Glauber dynamics of the Ising ferromagnet in a field on the diamond lattice

Every site of the diamond lattice (each site has 4 neighbours) has a spin + or −. A configuration's weight has a factor 2 per bond with equal spins and 2 per +. At rate 1 each site is redrawn given the rest. Bound the generator's least nonzero decay rate Δ, for all large periodic systems whose sides are multiples of 6 cells.

All bounds and ranges are rounded outwards (lower limits down, upper ones up). The percentage width comes from the printed bounds.

Dobrushin's bound. A one-site difference between two coupled copies heals at rate 1. It spreads to a neighbour no faster than its influence, the total variation by which it changes that neighbour's law. So Δ ≥ 1 − Σ influence. Throughout, outside neighbours are treated as independent, even if shared or adjacent, which only adds cases. A site's law, as one neighbour (the partner) changes, with one row for each value of its odds:
other neighbours | odds +:− without the partner | P(+) if the partner is +, − | influence
+++ | 16:1 | 32/33, 8/9 | 8/99
++− | 4:1 | 8/9, 2/3 | 2/9
+−− | 1:1 | 2/3, 1/3 | 1/3
−−− | 1:4 | 1/3, 1/9 | 2/9
Here 1 − (4·1/3) is −1/3, so it fails.

Pairs. Minus the generator is a sum H of projectors hₓ = 1 − (conditional average over site x), which commute unless adjacent, so H² ≥ H + Σ{h,h′} over bonds. Also {h,h′} ≥ −c(h + h′), with c the two sites' maximal correlation given the rest. The largest distinct values:
their odds without each other | joint weights | c²
1:1, 1:1 | [[2,1], [1,2]] | 3²/(3·3·3·3) = 1/9
So the largest c equals the largest influence, and this gains nothing on Dobrushin.

Clusters. A semidefinite program shares the products in H² among the bonds and the connected sets of k sites, so that each set's Σb{h,h′} + Σah is ≥ 0 for every boundary. Then Δ ≥ 1 − Σa, summed over the sets that contain a site.
k | shapes | boundary cases | Δ ≥ (each a constant) | Δ ≥ (each a depends on the neighbours) | unknowns in the latter | seconds
2 | 1 | 10 | fails (≈ −0.33) | fails (≈ −0.093) | 8 | 0.03
3 | 1 | 40 | fails (≈ −0.21) | fails (≈ −0.030) | 27 | 0.1
4 | 2 | 128 | fails (≈ −0.15) | 0.0272 | 50 | 2
5 | 3 | 519 | fails (≈ −0.11) | 0.106 | 105 | 36
Without the positive products of non-neighbours, k = 5 gives none.

Upper bound. Δ ≤ ⟨H²⟩/⟨H⟩ for any test function. Take Σεₓuₓ, with u = 1, −1 on +, − and ε of one sign. With dₓ = hₓuₓ, the ratio is 1 + 2Σ_bonds Re(ε*ε′)⟨dd′⟩/Σ_sites |ε|²⟨d²⟩. Each average lies between its extremes over all boundary conditions of a surrounding patch:
patch | ⟨d²⟩ | ⟨dd′⟩ | Δ ≤
8 sites (0.02 s) | 0.159 to 0.787 | −0.194 to −0.015 | 0.924
10 sites (0.02 s) | 0.161 to 0.765 | −0.194 to −0.015 | 0.922
14 sites (0.04 s) | 0.165 to 0.704 | −0.187 to −0.016 | 0.910
20 sites (1 s) | 0.169 to 0.66 | −0.172 to −0.016 | 0.904
Per cell, the last is 1 + (−8·0.016)/(2·0.66). So 0.106 ≤ Δ ≤ 0.904, a width of 88% of the upper bound.